Ground state of 4 logarithmic charges on the half-line x > −6 beside 2 fixed charges

4 classical unit charges move on the half-line x > −6, with the pair energy −ln|x − x′|. Each also has the energy U(x) = x − ln|x + 6| − 3 ln|x|, from a uniform field, a charge 1 fixed at −6 and a charge 3 fixed at 0. Find the lowest energy E₀, and how many charges lie on each side of 0.

Bounds, including the cost of any other n, are rounded outwards (lower ones down, upper ones up). Gaps come from the printed bounds.

With the order fixed, and the number n of charges left of 0, every term is convex, so the energy lies above its tangent plane and a stationary point is that sector's minimum. Following Stieltjes, let y = Π(x − x_i). The force on x_i from the other mobile charges is y″/(2y′), and must equal U′ = 1 − 1/(x + 6) − 3/x. So (x² + 6x)y″ + (−2x² − 4x + 36)y′ vanishes at all 4 zeros of y, and is a multiple of y. The leading power fixes the factor as −8x + λ, with λ still free.

Moving −8xy to the left leaves a tridiagonal eigenvalue problem for λ:
1 ↦ 8x
x ↦ 6x² − 4x + 36
x² ↦ 4x³ − 6x² + 84x
x³ ↦ 2x⁴ − 6x³ + 144x²
x⁴ ↦ −4x⁴ + 216x³
The leading minors of λ minus this matrix, by the three-term recursion, are
λ
λ² + 4λ − 288
λ³ + 10λ² − 768λ − 1728
λ⁴ + 16λ³ − 1284λ² − 8640λ + 155520
λ⁵ + 20λ⁴ − 1652λ³ − 18096λ² + 452736λ + 1368576

The last has 5 real roots. Each gives a y with a different n, as isolating its zeros in interval arithmetic shows, so every sector is covered. Σx and E use the unrounded zeros.
λ | Σx | zeros | n | E, at least
−43.312 | 19.656 | 1.627, 3.318, 5.652, 9.058 | 0 | −14.3854
−22.271 | 9.135 | −5.461, 2.208, 4.506, 7.882 | 1 | −26.2259
−2.793 | −0.604 | −5.643, −4.713, 3.175, 6.577 | 2 | −33.8545
15.409 | −9.705 | −5.727, −5.057, −3.896, 4.975 | 3 | −37.6912
32.967 | −18.483 | −5.776, −5.241, −4.37, −3.096 | 4 | −37.879367
Each sector attains its E, so −37.879367 ≤ E₀ ≤ −37.879366, with n = 4. Any other n costs at least 0.18 more. For n = 4, y ≈ x⁴ + 18.48x³ + 126.1x² + 375.1x + 409.6.

Cluster bounds, for comparison. Averaging over all subsets of m charges, E is 12/(m(m − 1)) times the mean energy of a subset in the weaker field tU, with t = (m − 1)/3. The same equation gives a subset's minimum. The last column is the gap per pair, relative to the unit coupling.
m | t | best positions | minimum | factor | lower bound | gap
2 | 1/3 | −5.662, −3.565 | −6.75619 | 6 | −40.538 | 44%
3 | 2/3 | −5.738, −4.852, −3.266 | −19.37226 | 2 | −38.745 | 14%